An electron in an orthorhombic nanocrystal with 18 facets

In nm, the crystal is cut out by z ≤ 9, x + y ≤ 7, x + z ≤ 11 and x + y + z ≤ 12, with their images under all sign changes. Bound the lowest eigenvalue λ of the continuum −∇² with hard walls, and the confinement energy 38.1λ/m meV for an effective mass of m = 0.25 electron masses.

Bounds are rounded outwards (lower ones down, upper ones up). Gaps, percentages and energies in meV come from the printed bounds.

facet | copies | corners | area | distance from (0, 0, 0) | copies×area/distance
z = 9 | 2 | (−2, −1, 9), (0, −3, 9), (2, −1, 9), (2, 1, 9), (0, 3, 9), (−2, 1, 9) | 16 | 9 | 32/9
x + y = 7 | 4 | (7, 0, −4), (6, 1, −5), (0, 7, −5), (0, 7, 5), (6, 1, 5), (7, 0, 4) | 69√2 | 7√2/2 | 552/7
x + z = 11 | 4 | (6, −1, 5), (7, 0, 4), (6, 1, 5), (2, 1, 9), (2, −1, 9) | 9√2 | 11√2/2 | 72/11
x + y + z = 12 | 8 | (6, 1, 5), (0, 7, 5), (0, 3, 9), (2, 1, 9) | 16√3 | 4√3 | 32

The volume is 96 + 644 + 132 + 512 = 1384, and a ball of that volume has a lower level (Faber–Krahn), so λ ≥ 0.2065. A trial state that is constant on scaled copies of the surface gives λ ≤ π²Σ(area/distance)/(3×volume) ≈ π²×120.96/(3×1384.0), at most 0.2876.

The section at height z or −z has the area S = 98 for 0 ≤ z ≤ 4, 66 + 16z − 2z² for 4 ≤ z ≤ 5 and 286 − 48z + 2z² for 5 ≤ z ≤ 9. By Faber–Krahn in the plane it costs at least V = (2.4048255…)²π/S, so the lowest level of −f″ + Vf is a lower bound. With each slab's least V, integrate −f″ + Vf = 0.222f downwards from f(9) = 0:

down to z | largest S | V ≥ | −f′/f
8.5 | 22.50 | 0.807 | 2.10
8 | 30.00 | 0.605 | 1.13
7.5 | 38.50 | 0.471 | 0.807
7 | 48.00 | 0.378 | 0.632
6.5 | 58.50 | 0.310 | 0.514
6 | 70.00 | 0.259 | 0.424
5.5 | 82.50 | 0.220 | 0.349
5 | 96.00 | 0.189 | 0.283
4.5 | 97.50 | 0.186 | 0.232
4 | 98.00 | 0.185 | 0.191
3.5 | 98.00 | 0.185 | 0.158
3 | 98.00 | 0.185 | 0.129
2.5 | 98.00 | 0.185 | 0.104
2 | 98.00 | 0.185 | 0.081
1.5 | 98.00 | 0.185 | 0.060
1 | 98.00 | 0.185 | 0.040
0.5 | 98.00 | 0.185 | 0.021
0 | 98.00 | 0.185 | 0.0025

With no node and f still growing at the middle, λ ≥ 0.222. Among states even under x → −x, y → −y and z → −z, Liu's Crouzeix–Raviart bound (11845 faces) puts the first two levels above 0.231 and 0.497. Given the second, Lehmann–Goerisch turns each Ritz upper bound into a lower one, here with polynomials on 78 tetrahedra:

degree | functions | lower | upper | gap/upper | time
2 | 108 | 0.2417 | 0.2476 | 2.4% | 20 ms
3 | 357 | 0.24446 | 0.24468 | 0.090% | 40 ms
4 | 840 | 0.244550 | 0.244594 | 0.018% | 0.1 s
6 | 2820 | 0.2445712 | 0.2445774 | 0.0025% | 0.7 s

With 0.2445712 ≤ λ ≤ 0.2445774, the energy is 37.2726 to 37.2736 meV, of which Faber–Krahn proves 84% and the slices 91%. The lowest level that is odd under x → −x lies in [0.55516, 0.55538], by the same method, so it is 47.332 to 47.368 meV higher. The lowest level that is odd under y → −y lies in [0.55374, 0.55401], by the same method, so it is 47.116 to 47.159 meV higher. The lowest level that is odd under z → −z lies in [0.36924, 0.36940], by the same method, so it is 18.998 to 19.024 meV higher.